Stark shift of 1,3-dithiole at 100 kV/cm

Treat 1,3-dithiole (SMILES C1=CSCS1), in one puckered conformation, as a rigid rotor with principal axes a, b and c, ignoring nuclear spin and any torsion or inversion (whose tunnelling can average away a component of a real dipole). Its calculated dipole (B3LYP/def2-SVPD) is 0.14 D along the b axis and 0.51 D along the c axis. With no angular momentum about the field, a state is a function of the field's direction n = (x, y, z) in the frame (a, b, c). In GHz, with its rounded rotational constants, a coupling of 0.5034 per D·kV/cm and L = −i n×∇ on the unit sphere,

H = 6.03 L_x² + 3.11 L_y² + 2.11 L_z² − 7y − 25.7z.

Bound its lowest eigenvalue E, and how well 100 kV/cm orients the dipole. All claims are about this model, not about experiment.

Bounds, including derived ones and any figure marked "at least", are rounded outwards (lower ones down, upper ones up), and the field term's minimum is rounded down. Gaps and percentages come from the printed bounds.

The field term alone gives E ≥ −26.6363. To use the kinetic energy, take Barta's bound E ≥ min Hψ/ψ with ψ = exp(k·n). The linear part of this local energy is (8.14k_y − 7)y + (9.14k_z − 25.7)z, when k_x = 0, and the rest is −6.03(n×k)_x² − 3.11(n×k)_y² − 2.11(n×k)_z². Cancelling the linear part, with k ≈ (0, 0.86, 2.81), proves E ≥ −52.2, worse than before. The better choice k = (0, 0.354, 1.24) has

Hψ/ψ ≈ −4.118y − 14.366z − 5.046x² − 9.272y² + 5.294yz − 0.756z².

Add 10.04(x² + y² + z² − 1), which is zero, and complete the squares:

4.994x² + 0.7683(y + 3.445z − 2.68)² + 0.1649(z − 0.5372)² − 15.607.

Done in exact fractions, this gives E ≥ −15.61.

From above, k = (0, 0.5, 1.6) has |⟨n⟩| = coth 2|k| − 1/(2|k|) = 0.704177, with |k| = 1.67631, and energy (0.704177/1.67631)(4.07·0.5² + 4.57·1.6² − 7·0.5 − 25.7·1.6). Hence E ≤ −13.40.

For a convergent ladder, keep the spherical harmonics up to J, and within the rest replace the field term by its minimum, about −26.6363. That lowers H and leaves only shell J + 1 coupled; higher shells lie above 2.11(J + 2)(J + 3) − 26.6363. At J = 0 the coupled levels solve E = −7²/[3(−18.50 − E)] − 25.7²/[3(−17.50 − E)], the rest of shell 1 lies at −21.42, and the bound is the least of all these.

J | lower | Ritz (upper) | gap/|E| | time
0 | −27 | 0 | 199% | 5 ms
1 | −17.4 | −11.4 | 44% | 5 ms
2 | −13.70 | −13.37 | 2.4% | 7 ms
3 | −13.5438 | −13.5348 | 0.066% | 6 ms
4 | −13.54094 | −13.54079 | 0.0011% | 7 ms
5 | −13.540904 | −13.540901 | 2.2×10⁻⁵% | 9 ms

So the exponentials miss E by 15% from below and 1.0% from above, and the ladder passes them at J = 2 and J = 3. Second-order perturbation theory, −(7²/8.14 + 25.7²/9.14)/3 = −26.1, is too low by at least 12. Harmonic libration about the field, with quanta 12.73 and 17.92, gives half their sum less 26.6363, or −11.31, too high by at least 2.2. Taken alone, the dipole along b gives [−1.7490, −1.7489] and the dipole along c gives [−12.835, −12.834]; their sum is too low by at least 1.0.

E is concave in the field, and its slope against the relative field is −√(7² + 25.7²)⟨cos⟩, for the angle between dipole and field. At 99 and 101 kV/cm it is at least −13.35232 and −13.7299, against at most −13.5409 midway. So (−13.35232 + 13.5409)/0.01 ≤ √(7² + 25.7²)⟨cos⟩ ≤ (−13.5409 + 13.7299)/0.01, and for 1,3-dithiole ⟨cos⟩ lies in [0.7079, 0.7096]. The last Ritz state has ⟨n⟩ = (0, 0.199, 0.68), uncertified, for a dipole along (0, 0.263, 0.965). The next eigenvalue of this H, 5.22 above E without a field, lies in [−2.329348, −2.329323] by the last row's matrices, which is 11.2115 to 11.2116 above it.

Gaps and ratios use the printed bounds unless stated. Intermediate decimals and uncertified values are each rounded from full precision. The comparisons with E use the table's best bounds, which are tighter than the worked exponentials'.